Spectral gap of a quantum tree with nine vertices and eight wires

The wires are AC, AH, BI of length 1; AB, BD, DE, DF, DG of length 2. The Hamiltonian is −d²/dx², with ψ continuous and outgoing slopes that add up to zero at each vertex, so λ₁ = 0. Bound the gap λ₂. Does an extra wire raise it or lower it?

Bounds are rounded outwards (lower ones down, upper ones up). Percentages and ratios come from the printed bounds.

Cutting any wire disconnects the graph, so rearrangement compares it only with an interval of the same length 13 (Nicaise): λ₂ ≥ π²/169 ≥ 0.0584.

From above, take ψ linear on each wire, with A = 11, B = 4, C = 12, D = −6, E = −8, F = −8, G = −8, H = 12, I = 4.

wire | ℓ | ∫ψ′² | ∫ψ | ∫ψ²
AB | 2 | 49/2 | 15 | 362/3
AC | 1 | 1 | 23/2 | 397/3
AH | 1 | 1 | 23/2 | 397/3
BD | 2 | 50 | −2 | 56/3
BI | 1 | 0 | 4 | 16
DE | 2 | 2 | −14 | 296/3
DF | 2 | 2 | −14 | 296/3
DG | 2 | 2 | −14 | 296/3
all | 13 | 165/2 | −2 | 716

With its mean removed, λ₂ ≤ (165/2)/(716 − (−2)²/13) = 2145/18608 ≤ 0.1153.

On all such functions, ∫ψ′² − 0.114∫ψ² has the diagonal (2.348, 1.81, 0.962, 1.696, 0.424, 0.424, 0.424, 0.962, 0.962) and the off-diagonals −1.019 for ℓ = 1 and −0.538 for ℓ = 2. Of its pivots 2.35, 1.69, 0.487, 1.51, 0.233, 0.075, −1.54, 0.066, 0.021, one is negative, so these functions' gap exceeds 0.114. The rest of a general ψ vanishes at the vertices, adds its energy without a cross term, and costs at least π²/4. By Cauchy–Schwarz, 1/λ₂ ≤ 1/0.114 + 4/π², so λ₂ ≥ 0.1089. Dividing the wires into equal elements, the same two arguments give:

length | nodes | lower | upper | width/upper | time
1 | 14 | 0.1114 | 0.1127 | 1.2% | 1 ms
1/2 | 27 | 0.11159 | 0.11191 | 0.29% | 2 ms
1/4 | 53 | 0.111635 | 0.111715 | 0.072% | 3 ms
1/8 | 105 | 0.111646 | 0.111666 | 0.018% | 7 ms

On a wire of length ℓ, a solution of energy k² is fixed by its end values, which allows an exact count. The number of levels below k² is Σ⌊kℓ/π⌋ plus the number of negative Gaussian pivots of the vertex matrix with diagonal Σ cot kℓ and off-diagonals −1/sin kℓ.

Here every kℓ is below π, so only the pivots count.

k | pivots, A to I | count
0.33413 | 7.03, 5.04, 1.46, 4.52, 0.690, 0.208, −5.18, 0.198, 0.00082 | 1
0.33415 | 7.03, 5.04, 1.46, 4.52, 0.690, 0.208, −5.19, 0.197, −0.00082 | 2

The count alone gives 0.111642 ≤ λ₂ ≤ 0.111657, and its lower bound is 1.9 times the first one. The elements' best lower bound is sharper, so in all 0.111646 ≤ λ₂ ≤ 0.111657.

An extra wire adds both a connection and some length. The same count is repeated for four of the 36 pairs of vertices, starting where the trial ψ differs most.

added | ℓ | trial ψ at its vertices | new λ₂ ≥ | new λ₂ ≤ | change of midpoint
CE | 1 | 12, −8 | 0.22608 | 0.22609 | +102%
CE | 3 | 12, −8 | 0.17684 | 0.17685 | +58%
CE | 8 | 12, −8 | 0.10643 | 0.10644 | −4.7%
DH | 1 | −6, 12 | 0.28180 | 0.28181 | +152%
DH | 3 | −6, 12 | 0.19874 | 0.19875 | +78%
DH | 8 | −6, 12 | 0.11294 | 0.11295 | +1.2%
BC | 1 | 4, 12 | 0.12554 | 0.12555 | +12%
BC | 3 | 4, 12 | 0.10338 | 0.10339 | −7.4%
BC | 8 | 4, 12 | 0.071810 | 0.071811 | −36%
AH | 1 | 11, 12 | 0.095377 | 0.095378 | −15%
AH | 3 | 11, 12 | 0.074439 | 0.074440 | −33%
AH | 8 | 11, 12 | 0.049722 | 0.049723 | −55%

Among these, the largest rise is 152%, for DH of length 1, and the largest fall is 55%, for AH of length 8.